⁴³Ca in the d3/2–f7/2 shell model with a Gaussian force

⁴³Ca is modelled as four protons and seven neutrons outside an inert ³²S core, in the finite basis of the orbits 0d3/2 and 0f7/2 at ε = 0 and 2.9 MeV. They interact only through the force v exp(−r₁₂²/(0.8 b)²), for oscillator orbitals of length b, with v = −48, −32, 0 and 0 MeV in triplet-even, singlet-even, triplet-odd and singlet-odd states. Bound the ground-state energy E, the lowest of 31,051 levels.

Bounds are rounded outwards (lower ones down, upper ones up). Gaps come from the printed numbers, and each set of other percentages is rounded to sum to 100%, counting any unlisted rest.

Diagonal elements of the interaction V, in MeV:
d3/2–d3/2, J = 0…3: −1.25, −1.37, −0.33, −1.87
d3/2–f7/2, J = 2…5: −2.58, −1.20, −0.76, −1.77 (T = 0) and −0.02, −0.23, −0.02, −0.98 (T = 1)
f7/2–f7/2, J = 0…7: −1.53, −1.30, −0.52, −0.82, −0.27, −0.81, −0.18, −1.86
Between J = 0 pairs in d3/2, f7/2, V ≈ [−1.25, −1.21; −1.21, −1.53].

Average over all determinants of protons (d3/2)⁴, neutrons (d3/2)⁴ (f7/2)³. Pair counts times means of the unrounded V, isospin 0 then 1, are 10·(−1.722) + 18·(−0.484) for d3/2–d3/2, 6·(−1.489) + 18·(−0.393) for d3/2–f7/2 and 3·(−0.316) for f7/2–f7/2. With Σε = 8.7, this centroid gives E ≤ −34.18.

H is the sum over 55 pairs of V + (ε₁ + ε₂)/10, whose lowest eigenvalues, with their (J, T), are at least −2.320 (0⁺, 1), −2.289 (2⁻, 0), −2.104 (1⁺, 0) and −1.980 (3⁺, 0). So E ≥ 55·(−2.320) ≥ −127.60. By Sasaki's bound one pair state holds at most (11 − 1)/2 = 5 pairs, so filling the multiplets gives E ≥ 15·(−2.320) + 25·(−2.289) + 15·(−2.104) ≥ −123.59.

Minimizing ⟨H⟩ over two-body density matrices that obey necessary conditions gives a lower bound. Coupled to good angular momentum, the matrix has 24 entries, with ⟨T²⟩ ≥ 15/4. D, Q and G require ⟨O†O⟩ ≥ 0 for O = aa, a†a† and a†a, and T1 and T2 require ⟨O†O + OO†⟩ ≥ 0 for a†a†a† and a†a†a, in blocks labelled by the rank, parity and isospin of O. Where a row's optimum clearly violates a block not yet imposed, one is named. The last row gives up isospin averaging, to fix exactly Z = 4 valence protons.
conditions | blocks, largest size | E ≥ | gap | violated eigenvalue | time
D | 16, 2 | −127.58 | 5118% | G(1⁺, 0): −6.9 | 10 ms
DQ | 32, 2 | −122.33 | 4825% | G(1⁺, 0): −4.5 | 20 ms
DG | 40, 2 | −39.09 | 174% | Q(0⁺, 1): −0.051 | 20 ms
DQG | 56, 2 | −38.89 | 163% | T2(5/2⁻, 1/2): −0.087 | 30 ms
+T1 | 89, 7 | −38.43 | 137% | T2(7/2⁻, 1/2): −0.074 | 60 ms
+T2 | 128, 20 | −37.61 | 92% | – | 0.2 s
+sharp Z | 142, 40 | −36.94 | 54% | – | 0.6 s
From above, Hartree–Fock (0.1 s) gives −34.54 and diagonalization in the better parity sector (15,520 states, 0.7 s) gives −35.97. So −36.94 ≤ E ≤ −35.97 MeV, with the lower bound from the +sharp Z row, whose own certificate isn't printed. Gaps to that upper bound are shares of 1.79 MeV, the trial state's gain below the centroid.

In the trial state, the DQG certificate's squares make up its gap of 2.92 MeV (G 91%, Q 6%, D 3%). Of its 24 G blocks, these matter most. Listed, from unrounded values, are the lowest eigenvalue at the DQ optimum, the MeV lost if the block is dropped, its squares' value in the trial state, and the main transitions in its leading square.
block | eigenvalue | loss | value | transitions
(2⁻, 1) | −1.09 | 3.0 | 0.68 | 93% f7/2→d3/2, 7% d3/2→f7/2
(1⁺, 0) | −4.50 | 1.2 | 0.19 | 96% d3/2→d3/2, 4% f7/2→f7/2
(3⁺, 0) | −4.50 | 1.0 | 0.22 | 91% f7/2→f7/2, 9% d3/2→d3/2
(1⁺, 1) | −1.17 | 0.99 | 0.93 | 58% d3/2→d3/2, 42% f7/2→f7/2
(2⁻, 0) | −4.21 | 0.62 | 0.05 | 96% f7/2→d3/2
(4⁻, 0) | −4.21 | 0.52 | 0.03 | 99% f7/2→d3/2
(5⁺, 0) | −3.94 | 0.44 | 0.16 | 100% f7/2→f7/2
(5⁻, 0) | −4.21 | 0.23 | 0.17 | 88% f7/2→d3/2, 12% d3/2→f7/2

The orbits' occupations (uncertified), and the number of pairs in the fullest J = 0 isotriplet, with I the total spin:
optimum | d3/2 | f7/2 | pairs | ⟨I²⟩
DQ | 4.00 | 7.00 | 55.00 | −1127.3
DQG | 7.15 | 3.85 | 3.24 | 0.0
+T1 | 7.18 | 3.82 | 3.23 | 3.7
+T2 | 7.47 | 3.53 | 3.10 | 0.7
Hartree–Fock | 8.00 | 3.00 | 3.00 | 14.7
diagonalization | 7.76 | 3.24 | 2.98 | 15.8

Neighbouring nuclei, with the same H, have these two lower bounds and upper bound:
nucleus | DQG | +T2, proton number fixed exactly | E ≤
⁴¹Ca | −31.80 | −30.24 | −29.58
⁴²Ca | −35.35 | −33.71 | −33.56
⁴³Ca | −38.89 | −36.94 | −35.97
⁴⁴Ca | −42.48 | −40.24 | −40.12
⁴⁵Ca | −46.12 | −43.64 | −42.75
Removing a neutron from ⁴³Ca changes E by 2.26 to 3.38 MeV. E(⁴²Ca) + E(⁴⁴Ca) − 2E(⁴³Ca) is between −2.01 and 0.20, which leaves its sign open.